Casimir inequalities for a spin-½ Heisenberg strip with three sites, five squares and two hexagons per cell

Each cell n ∈ ℤ has spins aₙ, bₙ and cₙ of length ½ (ħ = 1), and

H = Σₙ [aₙ·bₙ + aₙ·cₙ + aₙ·aₙ₊₁ + bₙ·cₙ₊₁ + cₙ·bₙ₊₁ + cₙ·aₙ₊₂].

Bound the ground-state energy per cell, e, in exact rationals by adding angular momenta.

Bounds and percentage ranges are rounded outwards (lower ends down, upper ends up). The gap and percentages come from the printed bounds.

Averaged over n, let x = ⟨aₙ·bₙ⟩, y = ⟨aₙ·cₙ⟩, z = ⟨aₙ·aₙ₊₁⟩, u = ⟨bₙ·cₙ₊₁⟩, v = ⟨cₙ·bₙ₊₁⟩ and w = ⟨cₙ·aₙ₊₂⟩, so that e = x + y + z + u + v + w. A block here is two groups of spins, with one coupling inside each and one between them. The pairs in a group of total length A add up to [A(A + 1) − Σs(s + 1)]/2, and groups of lengths A ≥ B have a scalar product in [−B(A + 1), AB]. A block's lowest level is a linear inequality on the means, and a linear program combines these.

Single bonds give x ≥ −3/4, y ≥ −3/4, z ≥ −3/4, u ≥ −3/4, v ≥ −3/4 and w ≥ −3/4, so e ≥ −3/4 − 3/4 − 3/4 − 3/4 − 3/4 − 3/4 = −9/2 = −4.5.

Blocks of three spins:
- b₂·(c₁ + a₂) ≥ −½×(1 + 1), so x + v ≥ −1 (the last optimum had −3/2).
- a₁·(c₁ + a₂) ≥ −½×(1 + 1), so y + z ≥ −1 (was −3/2).
- c₂·(b₁ + a₄) ≥ −½×(1 + 1), so u + w ≥ −1 (was −3/2).
Then e = (x + v) + (y + z) + (u + w) ≥ −1 − 1 − 1 = −3. An optimal point is x = −1/2, y = −1/2, z = −1/2, u = −1/2, v = −1/2, w = −1/2.

Blocks of four spins:
- a₃·(c₁ + a₂ + b₃) ≥ −½×(3/2 + 1), so x + z + w ≥ −5/4 (was −3/2).
- c₂·(b₁ + a₂ + b₃) ≥ −½×(3/2 + 1), so y + u + v ≥ −5/4 (was −3/2).
Then e = (x + z + w) + (y + u + v) ≥ −5/4 − 5/4 = −5/2 = −2.5. An optimal point is x = −5/12, y = −5/12, z = −5/12, u = −5/12, v = −5/12, w = −5/12.

Blocks of up to five spins:
- a₂·(a₁ + b₂ + c₂ + a₃) ≥ −½×(2 + 1), so x + y + 2z ≥ −3/2 (was −5/3).
- a₃·(c₁ + a₂ + b₃ + c₃) ≥ −½×(2 + 1), so x + y + z + w ≥ −3/2 (was −5/3).
- a₃·(c₁ + a₂ + b₃ + a₄) ≥ −½×(2 + 1), so x + 2z + w ≥ −3/2 (was −5/3).
- b₂·(c₁ + a₂ + c₃) ≥ −½×(3/2 + 1), so x + u + v ≥ −5/4.
- c₂·(b₁ + a₂ + b₃ + a₄) ≥ −½×(2 + 1), so y + u + v + w ≥ −3/2 (was −5/3).
Then e = (1/5)(x + y + 2z) + (1/5)(x + y + z + w) + (1/5)(x + 2z + w) + (2/5)(x + u + v) + (3/5)(y + u + v + w) ≥ −3/10 − 3/10 − 3/10 − 1/2 − 9/10 = −23/10 = −2.3. An optimal point is x = −9/20, y = −7/20, z = −7/20, u = −11/20, v = −1/4, w = −7/20.

Blocks of six spins:
- a₃·(c₁ + a₂ + b₃ + c₃ + a₄) ≥ −½×(5/2 + 1), so x + y + 2z + w ≥ −7/4 (was −37/20).
Then e = (1/2)(x + y + 2z + w) + (1/2)(x + u + v) + (1/2)(y + u + v + w) ≥ −7/8 − 5/8 − 3/4 = −9/4 = −2.25. An optimal point is x = −1/4, y = −1/4, z = −1/2, u = −3/4, v = −1/4, w = −1/4.

All two-group blocks of up to six among nine consecutive spins (ordered a₁, b₁, c₁, a₂, …), with 24 unknowns, stay at −9/4.

From above, take products of blocks in which two groups at full length are coupled to their least total spin. The projection theorem gives the moments, and a bond between blocks has their product. Periods of 1, 2 and 3 cells were searched.
- Single spins, repeated every two cells: point a₁, b₂, c₂ up and b₁, c₁, a₂ down. Then x = −1/4, y = −1/4, z = −1/4, u = −1/4, v = −1/4 and w = −1/4, so e ≤ −3/2 = −1.5.
- Pairs: nothing lower was found.
- Up to four spins: nothing lower was found.

Numerically, weighted clusters of 13 spins certify e ≥ −2.133 (2 s for the best cluster tried), and a matrix-product state of bond dimension 32 certifies e ≤ −2.029 (2 s). The gap between the rational bounds −9/4 and −3/2 is 0.750, about 37% of |e| ≈ 2.029. By the numerical bounds, the rational lower bound's own error is 15 to 30% of that gap.

The matrix-product state has x = −0.357, y = −0.323, z = −0.308, u = −0.359, v = −0.381 and w = −0.302 (uncertified). Its excess over −9/4, which includes its own error, is the sum of each inequality's slack times its multiplier:

inequality | slack | multiplier | product
x + y + 2z + w ≥ −7/4 | 0.152 | 1/2 | 0.076
x + u + v ≥ −5/4 | 0.153 | 1/2 | 0.077
y + u + v + w ≥ −3/2 | 0.135 | 1/2 | 0.068

These products, from the rounded means, add up to 0.221.

With coupling J on the w bonds, e = x + y + z + u + v + Jw. Other blocks can then be used too:
- c₁·(b₂ + a₃) ≥ −½×(1 + 1), so v + w ≥ −1.
- c₁·(a₁ + a₃) ≥ −½×(1 + 1), so y + w ≥ −1.

J | optimal x, y, z, u, v, w | e ≥
0 to 1 | −1/4, −1/4, −1/2, −3/4, −1/4, −1/4 | −2 − (1/4)J
1 to 2 | −1/2, −1/4, −1/4, −1/2, −1/4, −1/2 | −7/4 − (1/2)J
2 to 4 | −1/4, −1/4, −1/4, −1/4, −1/4, −3/4 | −5/4 − (3/4)J